Proving Temple's hypothesis for ¹A′, ³A′ and ³A″ in LiHeH⁴⁺ (triangle with sides R and 3R/2 at 120°, R = 1.25 bohr)

Two electrons move in the continuum around fixed nuclei: Li is a distance R from H and He is 3R/2 from it, at an angle of 120°, where R = 1.25. In atomic units Ĥ = h₁ + h₂ + 1/r₁₂, with h = −∇²/2 − 3/r_Li − 1/r_H − 2/r_He. Energies omit the nuclear repulsion, 3/1.25 + 2/1.875 + 6/2.724 ≈ 5.669. The point group is Cs, with Li at (1.08, 0, 0), H at (0, −0.63, 0) and He at (−1.62, 0.31, 0). In each of the sectors ¹A′ (totally symmetric), ³A′ and ³A″ (transforming like z), the levels are E₀ ≤ E₁ ≤ …, with each multiplet counted once. How much repulsion must a bound on E₁ keep for Temple's inequality to bound E₀?

Bounds are rounded outwards (lower ones and ρ down, upper ones up). Gaps and widths come from the printed numbers, and the gaps are rounded up.

For a normalized ψ of K symmetrized correlated Gaussians, λ = ⟨Ĥ⟩ is an upper bound and r = (Ĥ − λ)ψ is the residual. If λ < ρ ≤ E₁, then (Ĥ − E₀)(Ĥ − ρ) ≥ 0, which gives Temple's E₀ ≥ λ − ‖r‖²/(ρ − λ). Even with half its kinetic energy, h is certified to stay above −12. So with T the electrons' kinetic energy and any s > 0, Ĥ + c ≥ (T + s)/2 for c = 24 + s/2. Dividing the product by Ĥ + c discounts the residual's short wavelengths, and gives the weighted bound E₀ ≥ λ − μ(ρ + c)/(ρ − λ) for a certified μ ≥ 2⟨r|(T + s)⁻¹|r⟩. Both norms are rounded up far enough to cover the rounding of λ.

The states of h below −0.904 are counted by the eigenvalues above 1 of its Birman–Schwinger kernel. Expanding that in 1950 Sturmians, with a bound on the rest, shows that eigenvalue number 28 is at most 0.993, so there are only 27: 18×a′ + 9×a″. Gaussian orbitals |i⟩ approximate those, and 5×a′ + 2×a″ more, marked °, allow for correlation. Bounds on their residuals prove h ≥ Σ eᵢ|i⟩⟨i| − 0.904(1 − P), where P projects on all 34. These are the main ones used below, with their radius about the centre of charge, their mean inverse distance from each kind of centre (which shows where they sit) and their e:

orbital | √⟨r²⟩ | ⟨1/r_Li⟩ | ⟨1/r_H⟩ | ⟨1/r_He⟩ | e
1a′ | 1.18 | 2.98 | 0.84 | 0.37 | −6.089
2a′ | 1.60 | 0.49 | 0.74 | 1.69 | −3.758
3a′ | 1.41 | 0.84 | 1.32 | 0.89 | −3.104
4a′ | 1.65 | 0.81 | 0.67 | 0.51 | −2.498
1a″ | 1.7 | 0.80 | 0.69 | 0.42 | −2.492
6a′ | 2.1 | 0.53 | 0.59 | 0.59 | −1.897
2a″ | 2.2 | 0.50 | 0.51 | 0.59 | −1.844
7a′ | 2.8 | 0.41 | 0.46 | 0.50 | −1.660
3a″ | 2.5 | 0.46 | 0.49 | 0.37 | −1.525
9a′ | 2.6 | 0.51 | 0.54 | 0.56 | −1.459
4a″ | 3.3 | 0.42 | 0.41 | 0.30 | −1.335
5a″ | 3.0 | 0.41 | 0.38 | 0.43 | −1.217
7a″ | 4.2 | 0.31 | 0.30 | 0.32 | −1.042
19a′° | 2.3 | 0.94 | 0.97 | 0.88 | −0.829
11a″° | 2.4 | 1.26 | 0.64 | 0.41 | −0.312

Without repulsion a configuration has its bare energy, the sum of its e. A state with an electron outside P is only known to lie above −6.089 − 0.904 = −6.993, a ceiling on every bound from these orbitals. Bazley's projection restores part of the repulsion: by Cauchy–Schwarz, 1/r₁₂ is at least the operator that is (Q r₁₂ Q)⁻¹ on a set Q of configurations and 0 elsewhere, so that replacement lowers every level. A bound is set either by an eigenvalue of the matrix inside Q or by something left outside. Q starts from the lowest two configurations. Each later step adds the lowest one outside if that holds the bound down, and otherwise the one that gains most at that step. The first few give a certificate: with their bare energies D on a diagonal and a rounded matrix M ≥ Q r₁₂ Q, completing squares in D + M⁻¹ − x leaves as many negative ones as there are eigenvalues below x. That is done with the exact M⁻¹ and shown rounded, without terms under 0.0005, and rounding M and x can leave it a little below the table's row for the same configurations. The conclusions use each table's last row, and not these short certificates. Each table also shows how far below λ the two bounds on E₀ fall with that ρ, rounded up.

¹A′ has 23·24/2 (a′⊗a′) + 11·12/2 (a″⊗a″) = 342 configurations. With K = 256 (47 s), λ = −10.4263291, ‖r‖² = 0.309, s = 5, c = 26.5 and μ = 2.17×10⁻⁶.

added to Q | its bare energy | ρ set by | ρ | ρ − λ | Temple gap | weighted gap
nothing |  | 1a′ 2a′ | −9.847 | 0.5793291 | 0.534 | 0.0000624
(1a′)² | −6.089 − 6.089 = −12.178 | 1a′ 2a′ | −9.847 | 0.5793291 | 0.534 | 0.0000624
1a′ 2a′ | −6.089 − 3.758 = −9.847 | Q's matrix | −9.429 | 0.9973291 | 0.310 | 0.0000372
1a′ 3a′ | −6.089 − 3.104 = −9.193 | Q's matrix | −9.419 | 1.0073291 | 0.307 | 0.0000368
1a′ 4a′ | −6.089 − 2.498 = −8.587 | Q's matrix | −9.416 | 1.0103291 | 0.306 | 0.0000367
1a′ 7a′ | −6.089 − 1.660 = −7.749 | Q's matrix | −9.414 | 1.0123291 | 0.306 | 0.0000367
(2a′)² | −3.758 − 3.758 = −7.516 | Q's matrix | −9.412 | 1.0143291 | 0.305 | 0.0000366
all 342 |  | Q's matrix | −9.402 | 1.0243291 | 0.302 | 0.0000363

Dropping the repulsion already gives ρ > λ. For the first three, with x = −9.42:

rows of M | rows of M⁻¹, to four decimals | diagonal of D + M⁻¹ − x
0.736  −0.102  −0.130 | 1.3948  0.0891  0.1345 | −1.3632
−0.102  2.418  −0.544 | 0.0891  0.4512  0.1504 | 0.0242
−0.130  −0.544  1.709 | 0.1345  0.1504  0.6432 | 0.8702

The quadratic form is about −1.363(v₁ − 0.065v₂ − 0.099v₃)² + 0.883(v₃ + 0.180v₂)² + 0.0013v₂². Outside Q nothing is below 1a′ 4a′ at −8.587, so E₁ ≥ −9.42, against the table's −9.419.

³A′ has 23·22/2 (a′⊗a′) + 11·10/2 (a″⊗a″) = 308 configurations. With K = 256 (44 s), λ = −9.378033, ‖r‖² = 0.274, s = 5, c = 26.5 and μ = 5.11×10⁻⁶.

added to Q | its bare energy | ρ set by | ρ | ρ − λ | Temple gap | weighted gap
nothing |  | 1a′ 3a′ | −9.193 | 0.185033 | 1.49 | 0.000478
1a′ 2a′ | −6.089 − 3.758 = −9.847 | 1a′ 3a′ | −9.193 | 0.185033 | 1.49 | 0.000478
1a′ 3a′ | −6.089 − 3.104 = −9.193 | Q's matrix | −8.592 | 0.786033 | 0.349 | 0.000117
1a′ 9a′ | −6.089 − 1.459 = −7.548 | 1a′ 4a′ | −8.587 | 0.791033 | 0.347 | 0.000116
1a′ 4a′ | −6.089 − 2.498 = −8.587 | Q's matrix | −8.580 | 0.798033 | 0.344 | 0.000115
1a′ 19a′° | −6.089 − 0.829 = −6.918 | Q's matrix | −8.572 | 0.806033 | 0.340 | 0.000114
1a′ 6a′ | −6.089 − 1.897 = −7.986 | Q's matrix | −8.567 | 0.811033 | 0.338 | 0.000113
all 308 |  | Q's matrix | −8.534 | 0.844033 | 0.325 | 0.000109

Dropping the repulsion already gives ρ > λ. For the first three, with x = −8.58:

rows of M | rows of M⁻¹, to four decimals | diagonal of D + M⁻¹ − x
2.446  −0.494  0.092 | 0.4327  0.1185  0.0020 | −0.8343
−0.494  1.811  −0.384 | 0.1185  0.6011  0.0785 | −0.0119
0.092  −0.384  2.802 | 0.0020  0.0785  0.3676 | 1.3996

The quadratic form is about 1.400(v₃ + 0.001v₁ + 0.056v₂)² − 0.834(v₁ − 0.142v₂)² + 0.0005v₂². Outside Q nothing is below 1a′ 4a′ at −8.587, so E₁ ≥ −8.587.

³A″ has 23·11 (a′⊗a″) = 253 configurations. With K = 256 (71 s), λ = −7.89764, ‖r‖² = 0.517, s = 5, c = 26.5 and μ = 2.43×10⁻⁵.

added to Q | its bare energy | ρ set by | ρ | ρ − λ | Temple gap | weighted gap
nothing |  | 1a′ 2a″ | −7.933 | −0.03536 | no bound | no bound
1a′ 1a″ | −6.089 − 2.492 = −8.581 | 1a′ 2a″ | −7.933 | −0.03536 | no bound | no bound
1a′ 2a″ | −6.089 − 1.844 = −7.933 | 1a′ 3a″ | −7.614 | 0.28364 | 1.83 | 0.00162
1a′ 3a″ | −6.089 − 1.525 = −7.614 | Q's matrix | −7.512 | 0.38564 | 1.35 | 0.00120
1a′ 7a″ | −6.089 − 1.042 = −7.131 | Q's matrix | −7.505 | 0.39264 | 1.32 | 0.00118
1a′ 11a″° | −6.089 − 0.312 = −6.401 | Q's matrix | −7.496 | 0.40164 | 1.29 | 0.00115
1a′ 5a″ | −6.089 − 1.217 = −7.306 | Q's matrix | −7.489 | 0.40864 | 1.27 | 0.00114
all 253 |  | Q's matrix | −7.478 | 0.41964 | 1.24 | 0.00111

In this order it takes two configurations to lift ρ above λ. For the first three, with x = −7.513:

rows of M | rows of M⁻¹, to four decimals | diagonal of D + M⁻¹ − x
1.666  −0.382  −0.010 | 0.6215  0.0924  0.0057 | −0.4465
−0.382  2.575  −0.091 | 0.0924  0.4026  0.0147 | −0.0174
−0.010  −0.091  2.547 | 0.0057  0.0147  0.3932 | 0.2922

The quadratic form is about −0.447(v₁ − 0.207v₂ − 0.013v₃)² + 0.292(v₃ + 0.055v₂)² + 0.0008v₂². Outside Q nothing is below 1a′ 4a″ at −7.424, so E₁ ≥ −7.513, against the table's −7.512.

Below, E₀ is enclosed by λ and the smallest gap. Separate Ritz calculations bound E₁ from above. The width of E₀'s enclosure is given relative to the ionization energy (the ion's ground energy, from a separate trial function, less this level's upper bound: −6.058 + 10.426 = 4.368 for ¹A′, −6.058 + 9.378 = 3.320 for ³A′, −6.058 + 7.897 = 1.839 for ³A″).

sector | leading configurations of E₀ → E₁ (uncertified) | E₀ | width | E₁ | E₁ − E₀
¹A′ | (1a′)² (95%) → 1a′ 2a′ (94%) | [−10.4263654, −10.4263291] | 0.00083% | [−9.402, −9.356] | [1.024, 1.071]
³A′ | 1a′ 2a′ (97%) → 1a′ 3a′ (95%) | [−9.378142, −9.378033] | 0.0033% | [−8.534, −8.483] | [0.844, 0.896]
³A″ | 1a′ 1a″ (91%) → 1a′ 2a″ (87%) | [−7.89875, −7.89764] | 0.060% | [−7.478, −7.431] | [0.419, 0.468]

The lowest triplet is ³A′, as the same methods give ³A″ ≥ −7.89875.